Ground-space overlaps and the gap of a qubit chain with a matrix-product ground state

On an infinite chain with the states |0⟩, |1⟩, Ω has amplitudes ⋯A(s₁)A(s₂)⋯, where
A(0) = [[1,0], [2,0]]
A(1) = [[1,1], [1,0]]
In H = Σhᵢ, each h projects 3 adjacent sites on the kernel of their density matrix in Ω. Bound the bulk gap Δ.

All bounds are rounded outwards (lower ones down, upper ones up). Percentages come from the printed bounds.

The entries of A(s₁)A(s₂)A(s₃) give the 3-site states that occur in Ω:
(1,1): |000⟩ + |001⟩ + 3|010⟩ + 2|011⟩ + 3|100⟩ + 3|101⟩ + 4|110⟩ + 3|111⟩
(1,2): |001⟩ + |011⟩ + 3|101⟩ + 2|111⟩
(2,1): 2|000⟩ + 2|001⟩ + 6|010⟩ + 4|011⟩ + |100⟩ + |101⟩ + 3|110⟩ + 2|111⟩
(2,2): 2|001⟩ + 2|011⟩ + |101⟩ + |111⟩
They span 4 of 8 dimensions. Products of length 2 span all 2×2 matrices and 3 sites have exactly 4 zero-energy states. So on any longer stretch those differ only by their end indices, and Ω is the infinite chain's only one.

Lower bounds. Let εₘ be the least nonzero level of m consecutive terms with open ends. Terms more than 2 apart commute, so their products are ≥ 0, and ‖h‖ ≤ 1. Squaring the block and adding its translates, as Knabe did, then gives Δ ≥ (mεₘ − 2²)/(m − 2), which no length below makes positive. A semidefinite program also finds a γ for which H² − γH splits into positive m-term pieces and positive distant products, so Δ ≥ γ.
m | largest matrix | εₘ ≥ | unknowns in the program | γ | seconds
3 | 32 | 0.2448 | 78 | 0.1025 | 0.02
4 | 64 | 0.1959 | 406 | 0.11127 | 0.1
5 | 128 | 0.1719 | 1830 | 0.11139 | 2
6 | 256 | 0.1556 | – | not run | 0.04
7 | 512 | 0.1456 | – | not run | 0.2
8 | 1024 | 0.1384 | – | not run | 1

The transfer map E(X) = ΣA(s)XA(s)ᵀ is [[2,1,1,1], [3,0,1,0], [3,1,0,0], [5,0,0,0]] on X₁₁,X₁₂,X₂₁,X₂₂. From (x + 1)(x³ − 3x² − 9x + 5) = 0 its top eigenvalue is λ = 4.691, with left eigenvector L = [[1,0.2709], [0.2709,0.2132]] and right R = [[1,0.8127], [0.8127,1.066]]. The next in modulus is −2.18, so the correlation length is 1.30.

Inner products of n-site ground states are entries of Eⁿ:
E²: [[15,3,3,2], [9,4,3,3], [9,3,4,3], [10,5,5,5]]
E³: [[58,18,18,15], [54,12,13,9], [54,13,12,9], [75,15,15,10]]
E⁴: [[299,76,76,58], [228,67,66,54], [228,66,67,54], [290,90,90,75]]
E⁵: [[1344,375,375,299], [1125,294,295,228], [1125,295,294,228], [1495,380,380,290]]
They fix δ = ‖G_XY G_YZ − G_XYZ‖, where G projects on the zero-energy states of adjacent stretches X, Y, Z. Following Fannes, Nachtergaele and Werner, cover the chain by blocks XY of m terms, s = |X| = |Z| sites apart. Each is at least εₘ(1 − G), and those projectors add up to an operator with gap at least 1 − 2δ. Averaging over the s placements gives Δ ≥ (s/m)εₘ(1 − 2δ):
3+2+3 sites: δ ≤ 0.642, no bound
3+3+3 sites: δ ≤ 0.327, Δ ≥ (3/4)·0.1959·0.346 ≥ 0.0508
4+3+4 sites: δ ≤ 0.326, Δ ≥ (4/5)·0.1719·0.348 ≥ 0.0478
4+4+4 sites: δ ≤ 0.161, Δ ≥ (4/6)·0.1556·0.678 ≥ 0.0703
5+4+5 sites: δ ≤ 0.159, Δ ≥ (5/7)·0.1456·0.682 ≥ 0.0709
5+5+5 sites: δ ≤ 0.0755, Δ ≥ (5/8)·0.1384·0.849 ≥ 0.0734
Nachtergaele's martingale method instead sorts an excitation by the leftmost site Z at which it leaves the ground space. If YZ has n sites and m terms, X is infinite and δ√n < 1, then Δ ≥ εₘ(1 − δ√n)²/m:
∞+4+1 sites: δ ≤ 0.155, δ√5 ≤ 0.347, Δ ≥ 0.2448·0.653²/3 ≥ 0.0347
∞+5+1 sites: δ ≤ 0.0727, δ√6 ≤ 0.179, Δ ≥ 0.1959·0.821²/4 ≥ 0.0330
∞+6+1 sites: δ ≤ 0.0344, δ√7 ≤ 0.092, Δ ≥ 0.1719·0.908²/5 ≥ 0.0283
∞+7+1 sites: δ ≤ 0.016, δ√8 ≤ 0.046, Δ ≥ 0.1556·0.954²/6 ≥ 0.0236
∞+8+1 sites: δ ≤ 0.00745, δ√9 ≤ 0.023, Δ ≥ 0.1456·0.977²/7 ≥ 0.0198
∞+9+1 sites: δ ≤ 0.00347, δ√10 ≤ 0.011, Δ ≥ 0.1384·0.989²/8 ≥ 0.0169

One site has density matrix [[0.375,0.446], [0.446,0.625]]. A single mode Σₓe^(ikx)(Oₓ − ⟨O⟩)Ω is orthogonal to Ω, so Δ is at most its energy f/S, where f and S are the Fourier sums over all x of ⟨O₀†HOₓ⟩ and of the connected Cₓ = ⟨O₀†Oₓ⟩. Cₓ and S come from unrounded values. Leaving out each O that repeats a bound:
O | ⟨O⟩ | C₀, C₁, C₂ | f | k | S | Δ ≤
|0⟩⟨0| | 0.375 | 0.234, −0.0609, 0.0297 | 0.1855 + 0.1376 cos k + 0.009601 cos 2k | π | 0.4666 | 0.124
|0⟩⟨1| | 0.446 | 0.425, 0.0636, −0.00830 | 0.46978 + 0.49800 cos k + 0.083360 cos 2k | π | 0.27853 | 0.198
|1⟩⟨0| | 0.446 | 0.176, 0.0636, −0.00830 | 0.2803 + 0.2874 cos k + 0.03841 cos 2k | 2π/3 | 0.1244 | 0.944
Optimizing a plane wave of one tensor that replaces the A's on 1, 2, 3, 4, 5, 6 sites (4, 8, 16, 32, 64, 128 parameters, 0.09 s) gives Δ ≤ 0.11193, 0.11191, 0.11186, 0.11186, 0.11186, 0.11186 at k = π.

So 0.11139 ≤ Δ ≤ 0.11186, a width of 0.42% of the upper bound. Overlapping blocks reach 66% of the upper bound, and the martingale method 31%.